Weighted Anderson clusters for the spin-1 Heisenberg two-leg ladder with four-spin exchange

Each cell n ∈ ℤ has spins aₙ and bₙ of length 1 (ħ = 1), and

H = Σₙ [aₙ·aₙ₊₁ + bₙ·bₙ₊₁ + aₙ·bₙ + 0.25 (aₙ·bₙ₊₁)(bₙ·aₙ₊₁)].

Bound the ground-state energy per cell, e, by sharing each coupling among its copies in a finite cluster, equally and then optimally.

Gaps come from the printed, rounded bounds.

If the translates of K add up to H, then e is at least K's lowest level. All bounds are verified and rounded outwards. On the consecutive sites a₁, b₁, a₂, b₂ (written a₁…b₂), equal shares give

K = a₁·a₂ + b₁·b₂ + (1/2) (a₁·b₁ + a₂·b₂) + (1/4) (a₁·b₂)(b₁·a₂).

For total spin 0, with a₁ + b₁ of length 0, 1 or 2, the matrix is [[−5/3, −17√3/12, √5/12], [−17√3/12, −3/2, −5√15/12], [√5/12, −5√15/12, −4/3]]. The sectors of K begin at −4.394 for total spin 0 (3 multiplets), −3.601 for 1 (6), −2.056 for 2 (6), 0.25 for 3 (3) and 3.25 for 4 (1). The lowest is a root of 16λ³ + 72λ² − 31λ − 169. So e ≥ −4.394.

On b₁…a₄, equal shares give

K = (1/2) (a₂·a₃ + a₃·a₄ + b₁·b₂ + b₂·b₃ + a₂·b₂ + a₃·b₃) + (1/4) (a₂·b₃)(b₂·a₃).

The lowest sectors of K begin at −3.018 for total spin 0 (15 multiplets), −3.415 for 1 (36), −3.735 for 2 (40) and −2.574 for 3 (29). So e ≥ −3.735.

The lowest multiplet has ⟨a₂·a₃⟩ = −1.25 and ⟨a₃·a₄⟩ = −1.43; ⟨b₁·b₂⟩ = −1.43 and ⟨b₂·b₃⟩ = −1.25. To first order, moving part of a positive coupling to a copy with a higher mean raises the level. Optimizing and rounding gives

K = 0.55 a₂·a₃ + 0.45 a₃·a₄ + 0.45 b₁·b₂ + 0.55 b₂·b₃ + 0.5 a₂·b₂ + 0.5 a₃·b₃ + 0.25 (a₂·b₃)(b₂·a₃).

The lowest sectors of K begin at −3.112 for total spin 0, −3.438 for 1, −3.724 for 2 and −2.604 for 3. So e ≥ −3.724.

Matrix-product states of bond dimension χ give e ≤ −3.181 (χ = 2), −3.487 (χ = 4), −3.522 (χ = 8), −3.548 (χ = 16), −3.553 (χ = 32) and −3.554 (χ = 48). For 8 of the 11 clusters tried, picked by their results, the table has the lower bound with equal shares, that level's total spin, and the bound with optimized shares. A gap is the distance to −3.554 as a fraction of |e| ≈ 3.554.

cluster | spins | states | equal shares | total spin | gap | optimized | gap | time
a₁…b₂ | 4 | 81 | −4.394 | 0 | 24% | −4.394 | 24% | 0.02 s
a₁…a₃ | 5 | 243 | −4.006 | 1 | 13% | −3.990 | 12% | 0.04 s
b₁…a₄ | 6 | 729 | −3.735 | 2 | 5.1% | −3.724 | 4.8% | 0.1 s
a₁…a₄ | 7 | 2187 | −3.783 | 1 | 6.4% | −3.697 | 4.0% | 0.3 s
a₁…b₄ | 8 | 6561 | −3.820 | 0 | 7.5% | −3.680 | 3.5% | 1 s
b₁…a₅ | 8 | 6561 | −3.762 | 0 | 5.9% | −3.694 | 3.9% | 1 s
a₁…a₅ | 9 | 19683 | −3.723 | 1 | 4.8% | −3.643 | 2.5% | 2 s
b₁…b₅ | 9 | 19683 | −3.723 | 1 | 4.8% | −3.643 | 2.5% | 2 s

So −3.643 ≤ e ≤ −3.554. The lower bound comes from the row b₁…b₅, whose shares are listed below. Optimized, a₁…a₄ already beats the −3.723 of nine spins with equal shares. On a₁…a₄ optimizing gains 0.086. With the rest kept equal, reweighting aₙ·aₙ₊₁, bₙ·bₙ₊₁ and aₙ·bₙ alone recovers 98% of the unrounded gain; (aₙ·bₙ₊₁)(bₙ·aₙ₊₁) alone, 17% (separate gains need not add up).

On b₁…b₅, the rounded shares below, listed from left to right, prove e ≥ −3.643. At the optimum, some state of the lowest level gives all copies of a term one mean. The means are uncertified.

term | copies' means at equal shares | new shares | common mean at the optimum | trial state
aₙ·aₙ₊₁ | −1.43, −1.19, −1.41 | 0.31, 0.47, 0.22 | −1.310 | −1.235
bₙ·bₙ₊₁ | −1.43, −1.17, −1.26, −1.37 | 0.12, 0.33, 0.36, 0.19 | −1.272 | −1.235
aₙ·bₙ | −1.24, −1.18, −1.17, −1.48 | 0.15, 0.45, 0.37, 0.03 | −1.266 | −1.280
(aₙ·bₙ₊₁)(bₙ·aₙ₊₁) | 0.78, 0.71, 0.88 | 0.1, 0.07, 0.08 | 0.821 | 0.780

Periodic rings have the uncertified energies per cell −3.6791 for 4 cells (below [−3.643, −3.554]) and −3.3893 for 5 (above).

With coupling J on (aₙ·bₙ₊₁)(bₙ·aₙ₊₁), the cluster b₁…a₄ has these rounded best shares. The upper bounds use χ ≤ 16.

J | equal-share bound | shares of aₙ·aₙ₊₁ | bₙ·bₙ₊₁ | aₙ·bₙ | e ≥ | e ≤
0.125 | −3.836 | 0.55, 0.45 | 0.45, 0.55 | 0.5, 0.5 | −3.830 | −3.647
0.375 | −3.643 | 0.6, 0.4 | 0.4, 0.6 | 0.5, 0.5 | −3.622 | −3.452
0.5 | −3.563 | 0.6, 0.4 | 0.4, 0.6 | 0.5, 0.5 | −3.526 | −3.361
0.75 | −3.558 | 0.75, 0.25 | 0.25, 0.75 | 0.5, 0.5 | −3.383 | −3.202